Critical couplings of the well 1/(1 + r²)⁴, from Birman–Schwinger traces

In the continuum in three dimensions, H = −∇² − g v(r) (ħ = 1, mass ½), with v(r) = 1/(1 + r²)⁴. Bound states with ℓ = 0 appear at couplings g₁ < g₂ < …. Bound the first two from the sums Tₙ = Σⱼ gⱼ⁻ⁿ, then repeat for ℓ = 1 and for ℓ = 2.

Bounds are rounded outwards (lower ones down, upper ones up). Percentages come from the printed numbers.

At zero energy the radial function is f, with f″ + 2f′/r = −g v f and f(0) = 1. It decays when the Jost function D(g) = f(∞) vanishes. Expanding f = Σ(−g)ⁿfₙ gives f₀ = 1 and fₙ₊₁(r) = ∫₀^r s v(s) [1 − s/r] fₙ(s) ds, and these nested integrals were enclosed with piecewise Taylor polynomials in 0.5 s. With D = Σ(−g)ⁿdₙ:

d₁ = ∫ r v dr = 1/6 ≈ 0.1666667
d₂ ≈ 0.006459842, d₃ ≈ 0.0001098450, d₄ ≈ 1.047134×10⁻⁶, d₅ ≈ 6.383821×10⁻⁹

Decimals are shown rounded, and later steps use unrounded values. D is the determinant Π(1 − g/gⱼ) of a positive kernel, so T₁ = d₁, T₂ = d₁T₁ − 2d₂, and so on by Newton's identities:

T₂ ≈ 0.0277777778 − 0.0129196834 ≈ 0.014858094
T₃ ≈ 0.0024763491 − 0.0010766403 + 0.00032953509 ≈ 0.0017292439
T₄ ≈ 0.00028820731 − 0.000095980938 + 0.000018307505 − 4.1885378×10⁻⁶ ≈ 0.00020634534
T₅ ≈ 0.000024709733

Positivity means Tₙ^(−1/n) < g₁ < Tₙ₋₁/Tₙ. By Bonferroni's inequalities, the first zero of D cut off at order n is a lower bound for odd n and an upper one for even n. A validated node count gives 8.345218 < g₁ < 8.345219, and brackets give each printed bound's relative error, from the middle of that interval.

n | Tₙ^(−1/n) | Tₙ₋₁/Tₙ | zero at order n
1 | 6.00 (28%) | none | 6.00 (28%)
2 | 8.20 (1.7%) | 11.22 (34%) | 9.50 (14%)
3 | 8.331 (0.17%) | 8.60 (3.1%) | 8.286 (0.71%)
4 | 8.3435 (0.021%) | 8.381 (0.43%) | 8.3484 (0.038%)
5 | 8.34500 (0.0026%) | 8.3508 (0.067%) | 8.34510 (0.0014%)

Four traces also define a 2×2 Ritz problem, (T₁ − gT₂)(T₃ − gT₄) = (T₂ − gT₃)², or g² − 115.0263g + 891.9535 = 0. Its roots G₁ ≈ 8.36227 and G₂ ≈ 106.66 give g₁ ≤ 8.363, 2.0 times closer than T₃/T₄, and g₂ ≤ 106.7. Taking G₂⁻⁴ ≈ 7.73×10⁻⁹ out of T₄ raises that trace's bound from 8.343558 to g₁ ≥ 8.343636, which removes 4.7% of its error. Taking G₁⁻² ≈ 0.014301 out of T₂ gives g₂ ≥ 42.3, which is 15% below the node count's g₂ ≈ 50.042.

For ℓ = 1, the kernel is [1 − (s/r)³]/3:
d₁ = ∫ r v dr/3 = 1/18 ≈ 0.05555556
d₂ ≈ 0.001148518, d₃ ≈ 0.00001256628, d₄ ≈ 8.536745×10⁻⁸
T₂ ≈ 0.0030864198 − 0.0022970364 ≈ 0.0007893834
T₃ ≈ 0.000043854631 − 0.000063806566 + 0.000037698851 ≈ 0.00001774692
T₄ ≈ 9.8593975×10⁻⁷ − 9.0662116×10⁻⁷ + 6.9812686×10⁻⁷ − 3.4146981×10⁻⁷ ≈ 4.359756×10⁻⁷
Then g² − 349.7305g + 12425.59 = 0, so 38.91 ≤ g₁ ≤ 40.2 and, from T₂, 77 ≤ g₂ ≤ 310.

For ℓ = 2, the kernel is [1 − (s/r)⁵]/5:
d₁ = ∫ r v dr/5 = 1/30 ≈ 0.03333333
d₂ ≈ 0.0004646684, d₃ ≈ 3.698663×10⁻⁶, d₄ ≈ 1.927005×10⁻⁸
T₂ ≈ 0.0011111111 − 0.0009293368 ≈ 0.0001817743
T₃ ≈ 6.059143×10⁻⁶ − 0.000015488947 + 0.000011095989 ≈ 1.666185×10⁻⁶
T₄ ≈ 5.5539504×10⁻⁸ − 8.4464768×10⁻⁸ + 1.23288771×10⁻⁷ − 7.7080200×10⁻⁸ ≈ 1.728331×10⁻⁸
Then g² − 747.6050g + 61555.00 = 0, so 87.2 ≤ g₁ ≤ 94.3 and, from T₃, 128 ≤ g₂ ≤ 654.

In these two cases node counts give g₁ ≈ 39.125 and 88.770, and g₂ ≈ 104.19 and 177.12, so g₂/g₁ goes from 6.00 to 2.66 and 2.00. Bargmann's 1/T₁ now falls short of g₁ by 54% and 66%, and T₂^(−1/2) by 9.0% and 16%. These intervals don't order the second ℓ = 0 level and the first ℓ = 2 level, which the node count puts at g ≈ 50.042 and 88.770.